Barta bounds for the 6fδ level of NaLi¹³⁺ at R = 1.5

An electron in ℝ³ has H = −½Δ − 11/r_A − 3/r_B in atomic units, with A and B fixed 1.5 apart. With ξ = (r_A+r_B)/1.5 and η = (r_B−r_A)/1.5, 6fδ is ρ²e^(2iφ)f(ξ)g(η), in cylindrical ρ and φ, where f has 2 nodes and g has one node. We enclose its energy E without any integral.

Bounds are rounded outwards (lower ones down, upper ones up). Gaps come from the printed bounds.

For E = −(8/9)p², 2r_Ar_B(H−E) acts on fg as the sum of
X = −(ξ²−1)∂² − 6ξ∂ + p²(ξ²−1) − 21ξ and Y = −(1−η²)∂² + 6η∂ + p²(1−η²) − 12η.
X's third eigenvalue α and Y's second β grow with p and cancel at 6fδ, so α + β ≥ 0 at some p proves E ≥ −(8/9)p². Barta's inequality, applied between the nodes, keeps them within the ranges of Xf/f and Yg/g for trial functions with the right numbers of nodes. These ratios have poles unless Xf and Yg vanish at the nodes.

From below, take p = 1.708, t = (ξ−1)/(ξ+1) in [0,1), and f = (ξ+1)^(3.148) e^(−1.708ξ)h(t). Then Xf/f has the term (3.416×6.148 − 21)ξ ≥ 0.001568, and the rest is −20.1976 − 16.2059t − [t(1−t)²h″ + (3 − 2.536t − 7.296t²)h′]/h. Put h = (t−0.3531)(t−0.5822)exp(∫v dt) with v ≈ 0.3452 − 0.0664t, which makes Xf vanish at 0.3531 and 0.5822. That makes the rest
−7.5841 − 0.3973t + 0.7136t² − 0.3678t³ + 0.0547t⁴ − 0.0044t⁵,
whose turning and end values are −7.5841 at t = 0, −7.6511 at 0.38 and −7.5854 at 1. Adding the ξ term's 0.001568, α ≥ −7.650.
Put g = (η−0.421)exp(∫v dη) with v = ℓ + (η−0.421)(0.079), where ℓ ≈ 1.5351 has the least degree that makes Yg vanish at 0.421. Then Yg/g = 2.9173 − 12η − 2.9173η² − (1−η²)(2.3345 + 0.2373η + 0.0062η²) + 6η(1.5018 + 0.079η) − (−7.1345 − 3.0702η − 0.158η²), the last bracket coming from differentiating the factor (η−0.421). That is
7.7173 − 0.1562η + 0.0430η² + 0.2373η³ + 0.0062η⁴,
whose turning and end values are 7.6855 at η = −1, 7.7774 at −0.54, 7.6770 at 0.41 and 7.8476 at 1. So β ≥ 7.677, α + β ≥ 0.027, and E ≥ −(8/9)(1.708)² ≥ −2.5932. Here and below, coefficients are shown rounded, but each step and value uses the exact ones.

From above, take p = 1.703, and f = (ξ+1)^(3.165) e^(−1.703ξ)h(t). Then Xf/f has the term (3.406×6.165 − 21)ξ ≤ −0.00201, and the rest is −20.2750 − 16.3472t − [t(1−t)²h″ + (3 − 2.482t − 7.33t²)h′]/h. Put h = (t−0.3552)(t−0.5838)exp(∫v dt) with v ≈ 0.3714 − 0.1071t, which makes Xf vanish at 0.3552 and 0.5838. That makes the rest
−7.8044 − 0.0755t + 0.4566t² − 0.5579t³ + 0.1025t⁴ − 0.0115t⁵,
whose turning and end values are −7.8044 at t = 0, −7.8079 at 0.10, −7.7916 at 0.52 and −7.8902 at 1. Adding the ξ term's −0.00201, α ≤ −7.793.
Put g = (η−0.421)exp(∫v dη) with v = ℓ + (η−0.421)(0.055), where ℓ ≈ 1.5351 has the least degree that makes Yg vanish at 0.421. Then Yg/g = 2.9002 − 12η − 2.9002η² − (1−η²)(2.3409 + 0.1663η + 0.0030η²) + 6η(1.5119 + 0.055η) − (−7.1825 − 3.0702η − 0.11η²)
= 7.7418 − 0.0246η − 0.1223η² + 0.1663η³ + 0.0030η⁴,
whose turning and end values are 7.4808 at η = −1, 7.7429 at −0.09, 7.7192 at 0.57 and 7.7642 at 1. So β ≤ 7.765, α + β ≤ −0.028, and E ≤ −(8/9)(1.703)² ≤ −2.5779.

At p = 1.708, α's floor −7.650 becomes −9.40 with the node 0.3531 at 0.3431, −17.25 with the node 0.3531 at 0.3631, −28.00 with the node 0.5822 at 0.5722 and −10.48 with the node 0.5822 at 0.5922. At p = 1.708, β's floor 7.677 becomes 5.58 with the node 0.421 at 0.371, 5.88 with the node 0.421 at 0.471 and 7.01 without the coefficient 0.079. Without (ξ+1)^(3.148), Xf/f would fall like −10.752ξ and give no bound.

Tuning p, the nodes and the polynomials in the two exponents, of the listed degrees in t and η, gives these bounds on E. It starts from a fit to the finite-difference results below. The slack is how far the floors lie under α and β at the true p.
degrees | lower | upper | gap/(−E) | slack under α, β | time
2, 1 | −2.628 | −2.572 | 2.2% | 0.008, 0.5 | 0.2 s
2, 2 | −2.5898 | −2.5822 | 0.29% | 0.008, 0.06 | 0.2 s
3, 3 | −2.58496 | −2.58412 | 0.033% | 0.0002, 0.007 | 0.2 s
3, 4 | −2.58442 | −2.58426 | 0.0062% | 0.0002, 0.0004 | 0.2 s
4, 5 | −2.5843741 | −2.5843658 | 0.00032% | 2×10⁻⁵, 5×10⁻⁵ | 0.2 s
5, 7 | −2.58436851 | −2.58436822 | 1.1×10⁻⁵% | <10⁻⁶, <10⁻⁶ | 0.2 s

Finite differences, uncertified, give E ≈ −2.58437 and α = −β ≈ −7.732, with f vanishing at t ≈ 0.354 and 0.583 and g vanishing at η ≈ 0.421.